An electron in a fourfold-symmetric island with 13 facets

In nm, the crystal is cut out by z ≥ 0, x + z ≤ 5, x + y + z ≤ 7 and x + y + 3z ≤ 11, with their images under x → −x, y → −y and x ↔ y. Bound the lowest eigenvalue λ of the continuum −∇² with hard walls, and the confinement energy 38.1λ/m meV for an effective mass of m = 0.067 electron masses.

Bounds are rounded outwards (lower ones down, upper ones up). Gaps, percentages and energies in meV come from the printed bounds.

facet | copies | corners | area | distance from (0, 0, 2) | copies×area/distance
z = 0 | 1 | (−5, −2, 0), (−2, −5, 0), (2, −5, 0), (5, −2, 0), (5, 2, 0), (2, 5, 0), (−2, 5, 0), (−5, 2, 0) | 82 | 2 | 41
x + z = 5 | 4 | (5, −2, 0), (5, 2, 0), (3, 2, 2), (2, 0, 3), (3, −2, 2) | 10√2 | 3√2/2 | 80/3
x + y + z = 7 | 4 | (5, 2, 0), (2, 5, 0), (2, 3, 2), (3, 2, 2) | 4√3 | 5√3/3 | 48/5
x + y + 3z = 11 | 4 | (0, 0, 11/3), (2, 0, 3), (3, 2, 2), (2, 3, 2), (0, 2, 3) | 13√11/6 | 5√11/11 | 286/15

The volume is 164/3 + 40 + 80/3 + 130/9 = 1222/9, and a ball of that volume has a lower level (Faber–Krahn), so λ ≥ 0.9708. A trial state that is constant on scaled copies of the surface gives λ ≤ π²Σ(area/distance)/(3×volume) ≈ π²×96.333/(3×135.78), at most 2.335.

The section at height z has the area S = 82 − 28z + 2z² for 0 ≤ z ≤ 2, 98 − 36z + 2z² for 2 ≤ z ≤ 3 and 242 − 132z + 18z² for 3 ≤ z ≤ 11/3. By Faber–Krahn in the plane it costs at least V = (2.4048255…)²π/S, so the lowest level of −f″ + Vf is a lower bound. With each slab's least V, integrate −f″ + Vf = 1.3f downwards from f(11/3) = 0:

down to z | largest S | V ≥ | −f′/f
3.6 | 0.08000 | 227 | 19.7
3.4 | 1.280 | 14.1 | 5.00
3.2 | 3.920 | 4.63 | 2.88
3 | 8.000 | 2.27 | 1.96
2.8 | 12.88 | 1.41 | 1.42
2.6 | 17.92 | 1.01 | 1.06
2.4 | 23.12 | 0.785 | 0.789
2.2 | 28.48 | 0.637 | 0.565
2 | 34.00 | 0.534 | 0.368
1.8 | 38.08 | 0.477 | 0.188
1.6 | 42.32 | 0.429 | 0.011
1.4 | 46.72 | 0.388 | −0.173
1.2 | 51.28 | 0.354 | −0.378
1 | 56.00 | 0.324 | −0.623
0.8 | 60.88 | 0.298 | −0.946
0.6 | 65.92 | 0.275 | −1.43
0.4 | 71.12 | 0.255 | −2.31
0.2 | 76.48 | 0.237 | −4.74
0 | 82.00 | 0.221 | −133

With no node, λ ≥ 1.3. Among states even under x → −x and y → −y, Liu's Crouzeix–Raviart bound (9243 faces) puts the first two levels above 1.43 and 2.71. Given the second, Lehmann–Goerisch turns each Ritz upper bound into a lower one, here with polynomials on 87 tetrahedra:

degree | functions | lower | upper | gap/upper | time
2 | 102 | 1.557 | 1.648 | 5.5% | 30 ms
3 | 357 | 1.6068 | 1.6118 | 0.31% | 60 ms
4 | 864 | 1.60934 | 1.61013 | 0.049% | 0.1 s
6 | 2982 | 1.60977 | 1.60992 | 0.0093% | 0.7 s

With 1.60977 ≤ λ ≤ 1.60992, the energy is 915.406 to 915.492 meV, of which Faber–Krahn proves 60% and the slices 81%. The lowest level that is odd under x → −x lies in [2.4604, 2.4625], by the same method, so it is 483.6 to 485.0 meV higher.